Casimir bounds for a Heisenberg magnet on an infinite decorated chain of four sites per cell

Site i has spin sᵢ and spin vector Sᵢ (ħ = 1). H is the sum of h over all shifts of the site numbers by multiples of 4. Enclose the ground-state energy per cell, e₀, for
  (a) h = 2S₁·S₃ + 3S₁·S₅ + 2S₁·S₆ + S₂·S₄ + S₃·S₄ + S₃·S₇ + S₄·S₅ + 3S₄·S₆, with all spins 5/2
  (b) h = S₁·S₃ + S₁·S₅ + S₁·S₆ + S₂·S₄ + S₃·S₄ + S₃·S₇ + S₄·S₅ + S₄·S₆, with spin 3/2 on sites 1 and 3; 1/2 on sites 2 and 4
  (c) h = S₁·S₃ + 4S₁·S₅ + 4S₁·S₆ + S₂·S₄ + 4S₃·S₄ + S₃·S₇ + 4S₄·S₅ + 4S₄·S₆, with all spins 1

Bounds are rounded outwards (lower ones down, upper ones up). Percentages come from the rounded numbers as printed.

(a) Giving each term its own lowest eigenvalue, e₀ ≥ −245/2. Larger blocks can do better, and the addition of angular momenta solves some of them. Translates of a term count as the same term.

If the spins of two groups of sites add up to p ≥ q, the scalar product of their spin vectors is at least −q(p + 1). Allowing stars (a site with some of its neighbours), write h as the sum of the left sides in
  2S₆·S₄ ≥ −2·(5/2)·(7/2) = −35/2
  (1/2)S₅·(S₁ + S₇ + S₉ + S₁₀) ≥ −(1/2)·(5/2)·11 = −55/4
  S₅·(S₁ + S₄ + S₇ + S₉ + S₁₀) ≥ −(5/2)·(27/2) = −135/4
  (1/2)S₆·(S₁ + S₄ + S₈) ≥ −(1/2)·(5/2)·(17/2) = −85/8
  (1/2)S₇·(S₃ + S₅ + S₈ + S₁₁) ≥ −55/4
  (1/2)S₄·(S₂ + S₃ + S₆) ≥ −85/8
The shared terms add up: 2 + 1/2 + 1/2 = 3 for S₄·S₆; (1/2)·2 + 1·2 = 3 for S₁·S₅; 1/2 + 1 + 1/2 = 2 for S₁·S₃, S₁·S₆; 1/2 + 1/2 = 1 for S₂·S₄, S₃·S₄; (1/2)·2 = 1 for S₃·S₇. So e₀ ≥ −100. Allowing bipartite blocks (two groups with every bond between them) gains nothing.

For an upper bound, take the state, repeated every eight sites, with
  S₈ and S₇ + S₁₀ (spin 5) coupled to spin 5/2 up, with scalar product −15 and ⟨S₇ᶻ⟩ = ⟨S₁₀ᶻ⟩ = 15/7, ⟨S₈ᶻ⟩ = −25/14
  S₁ᶻ = S₄ᶻ = 5/2, S₃ᶻ = S₅ᶻ = S₆ᶻ = −5/2
In a group of sites at its largest spin p, Sᵢ acts as sᵢ/p times the group's spin, and an inner bond gives sᵢsⱼ. The moments follow from a rule: if spins p and q are coupled to total spin S with Sᶻ = S, the first has the mean z component [S(S+1) + p(p+1) − q(q+1)]/(2S + 2). A bond between separate factors of the state gives ⟨Sᵢᶻ⟩⟨Sⱼᶻ⟩. Two cells give e₀ ≤ [2·(5/2)·(−5/2) + 3·(5/2)·(−5/2) + 2·(5/2)·(−5/2) + (15/7)·(5/2) + (−5/2)·(5/2) + (−5/2)·(15/7) + (5/2)·(−5/2) + 3·(5/2)·(−5/2) + 2·(−5/2)·(15/7) + 3·(−5/2)·(5/2) + 2·(−5/2)·(15/7) + (−5/2)·(−25/14) − 15/2 + (15/7)·(−5/2) + (−25/14)·(5/2) + 3·(−15/2)]/2 = −4215/56 ≤ −75.2678.

Hence −100 ≤ e₀ ≤ −75.2678, a gap of 33% of the trial energy's depth below the spectrum's mean (at 0).

(b) Term by term, e₀ ≥ −33/2.

Allowing stars, write h as the sum of the left sides in
  (1/2)S₅·(S₁ + S₄ + S₇ + S₉ + S₁₀) ≥ −(1/2)·(3/2)·(13/2) = −39/8
  (1/2)S₆·(S₁ + S₄ + S₈) ≥ −(1/2)·(1/2)·(7/2) = −7/8
  (1/2)S₇·(S₃ + S₅ + S₈ + S₁₁) ≥ −(1/2)·(3/2)·6 = −9/2
  (1/2)S₄·(S₂ + S₃ + S₅ + S₆) ≥ −(1/2)·(1/2)·5 = −5/4
Here (1/2)·2 = 1 for S₁·S₅, S₃·S₇; 1/2 + 1/2 = 1 for S₄·S₅, S₁·S₃, S₁·S₆, S₄·S₆, S₂·S₄, S₃·S₄. So e₀ ≥ −23/2 = −11.5. Allowing bipartite blocks gains nothing.

For an upper bound, take the state, repeated every eight sites, with
  S₁ᶻ = S₇ᶻ = −3/2, S₂ᶻ = S₄ᶻ = −1/2, S₃ᶻ = S₅ᶻ = 3/2, S₆ᶻ = S₈ᶻ = 1/2
Two cells give e₀ ≤ [(−3/2)·(3/2) + (−3/2)·(3/2) + (−3/2)·(1/2) + (−1/2)·(−1/2) + (3/2)·(−1/2) + (3/2)·(−3/2) + (−1/2)·(3/2) + (−1/2)·(1/2) + (3/2)·(−3/2) + (3/2)·(−3/2) + (3/2)·(−1/2) + (1/2)·(1/2) + (−3/2)·(1/2) + (−3/2)·(3/2) + (1/2)·(−3/2) + (1/2)·(−1/2)]/2 = −9.

Hence −11.5 ≤ e₀ ≤ −9, a gap of 28% of the trial energy's depth below the spectrum's mean (at 0).

(c) Term by term, e₀ ≥ −46.

Allowing stars, write h as the sum of the left sides in
  (3/2)S₃·S₄ ≥ −(3/2)·1·2 = −3
  S₅·(S₁ + S₄ + S₉ + S₁₀) ≥ −1·5 = −5
  S₅·(S₁ + S₄ + S₇ + S₉ + S₁₀) ≥ −1·6 = −6
  2S₆·(S₁ + S₄) ≥ −2·1·3 = −6
  (1/2)S₇·(S₃ + S₈ + S₁₁) ≥ −(1/2)·1·4 = −2
  S₄·(S₃ + S₅ + S₆) ≥ −1·4 = −4
  S₄·(S₂ + S₃ + S₅ + S₆) ≥ −5
Here 3/2 + 1/2 + 1 + 1 = 4 for S₃·S₄; 1·2 + 1·2 = 4 for S₁·S₅; 1 + 1 + 1 + 1 = 4 for S₄·S₅; 1 + 1 + 2 = 4 for S₁·S₆; 2 + 1 + 1 = 4 for S₄·S₆; (1/2)·2 = 1 for S₃·S₇. So e₀ ≥ −31. Allowing bipartite blocks gains nothing.

For an upper bound, take the state, repeated every eight sites, with
  S₃ + S₅ + S₆ (spin 3) and S₄ coupled to spin 2 down, with scalar product −4 and ⟨S₃ᶻ⟩ = ⟨S₅ᶻ⟩ = ⟨S₆ᶻ⟩ = −8/9, ⟨S₄ᶻ⟩ = 2/3
  S₇ + S₉ + S₁₀ (spin 3) and S₈ coupled to spin 2 up, with scalar product −4 and ⟨S₇ᶻ⟩ = ⟨S₉ᶻ⟩ = ⟨S₁₀ᶻ⟩ = 8/9, ⟨S₈ᶻ⟩ = −2/3
Two cells give e₀ ≤ [(8/9)·(−8/9) + 4·(8/9)·(−8/9) + 4·(8/9)·(−8/9) + (8/9)·(2/3) + 4·(−4/3) + (−8/9)·(8/9) + 4·(−4/3) + 4·(−4/3) + (−8/9)·(8/9) + 4·(−8/9)·(8/9) + 4·(−8/9)·(8/9) + (−8/9)·(−2/3) + 4·(−4/3) + (8/9)·(−8/9) + 4·(−4/3) + 4·(−4/3)]/2 = −1888/81 ≤ −23.3086.

Hence −31 ≤ e₀ ≤ −23.3086, a gap of 33% of the trial energy's depth below the spectrum's mean (at 0).